An exciton in a dielectric quantum well

Both carriers lie in the midplane of a slab of width L = 0.5, with 4 times its surroundings' permittivity, so v = 1/r + 2Σ 0.6ⁿ/√(r² + 0.25n²) over n ≥ 1. In excitonic units the relative motion in the continuum plane has H = −½∇² + V, with V = −v. Enclose E, the lowest level with angular momentum m = 0.

Bounds are rounded outwards (lower ones down, upper ones up), and coefficients so as to lower each tangent and raise the parabola. Gaps and percentages come from the printed numbers.

Near 0, v ≈ 1/r + 3.665, and far out v ≈ 4/r − 3.75/r³. Since V ≥ −4/r, the Coulomb level with no nodes, n = 1/2, gives E ≥ −4²/(2·0.5²) = −32. V is convex in 1/r, so it lies above its tangent at r = 0.22, −3.05 − 1.088/r. Hence E ≥ −3.05 − 1.088²/(2·0.5²) ≥ −5.42. V is concave in r², so it lies below the parabola −5.675 + 3.722r² that touches at r = 0.61. Its frequency is ω = √7.444, so E ≤ −5.675 + ω ≤ −2.946.

The positive function ψ = (r + 1.1)^(1.21) exp(−3.1r) has
  Hψ/ψ = V − 4.805 + 1/r + 4.301/(r + 1.1) − 0.12705/(r + 1.1)².
Interval arithmetic shows that this exceeds −5.1 everywhere, so by Barta's theorem E does too.
Some values, each from the unrounded v:
r | r·v | V | tangent | parabola | Hψ/ψ
0.01 | 1.04 | −104 | −112 | −5.67 | −4.70
0.04 | 1.15 | −28.7 | −30.3 | −5.67 | −4.79
0.1 | 1.36 | −13.6 | −13.9 | −5.64 | −4.92
0.2 | 1.70 | −8.48 | −8.49 | −5.53 | −5.05
0.3 | 1.99 | −6.62 | −6.68 | −5.34 | −5.08
0.4 | 2.23 | −5.57 | −5.77 | −5.08 | −5.07
0.6 | 2.60 | −4.34 | −4.86 | −4.34 | −4.99
1 | 3.06 | −3.06 | −4.14 | −1.95 | −4.84
2 | 3.55 | −1.77 | −3.59 | 9.21 | −4.70

Temple's E ≥ ⟨H⟩ − variance/(ρ − ⟨H⟩) needs a floor ρ under all but one level of m = 0. The tangent at r = 1, with n = 3/2, gives −0.836 − 2.224²/(2·1.5²) ≥ −1.936. That is used as ρ. The trial φ = (1 + r)exp(−3r) has Hφ = (−1 − 4.5r)exp(−3r) + (V + 1/r)φ, so ⟨H⟩ ≈ 2.591 − 7.588 = −4.997, the first term being kinetic, with variance 0.00981. Subtracting 0.00981/3.06 gives E ≥ −5.001.

Lehmann's and Ritz's bounds from (1 + (α − 2)r)exp(−αr), with a geometric sequence of α chosen afresh in each row. The moments (uncertified) are Ritz's, and the variance is that of the mixture with the highest Temple bound. Gaps are relative to the binding at the best upper bound.
functions | first α | ratio | ⟨r⟩ | ⟨v⟩ | variance | lower | upper | gap/binding | seconds, given the α
1 | 3 | – | 0.424 | 7.59 | 0.0098 | −5.0006 | −4.9973 | 6.6e-4 | 0.1
2 | 3.2 | 1.5 | 0.416 | 7.65 | 5.2e-4 | −4.99876 | −4.99862 | 2.8e-5 | 0.03
3 | 3.2 | 1.3 | 0.415 | 7.65 | 3.4e-5 | −4.9986486 | −4.9986421 | 1.3e-6 | 0.04
5 | 2 | 1.3 | 0.415 | 7.65 | 5.9e-6 | −4.9986460 | −4.9986439 | 4.2e-7 | 0.05

So −4.9986460 ≤ E ≤ −4.9986439. Half of the variance comes from r < 0.45 with one function, and from r < 0.15 with 5. Relative to the binding energy, the earlier lower bounds fall short of the best upper one by 540% (Coulomb), 8.4% (tangent) and 2.0% (Barta).

Some low levels:
m, level | tangent | parabola | lower | upper
0, 1 | −5.42 | −2.946 | −4.9987 | −4.9986
1, 1 | −1.936 | −1.356 | −1.7730 | −1.7729
0, 2 | −1.936 | −0.75 | −1.4949 | −1.4948
2, 1 | −0.994 | −0.75 | −0.9476 | −0.9475
1, 2 | −0.994 | −0.461 | −0.8381 | −0.8380
0, 3 | −0.994 | −0.306 | −0.7378 | −0.7377
So 2p lies at least 0.278 below 2s, with which 1/r makes it degenerate. The first two s levels' upper bounds give binding energies in the ratio 3.3, against 9 for 1/r.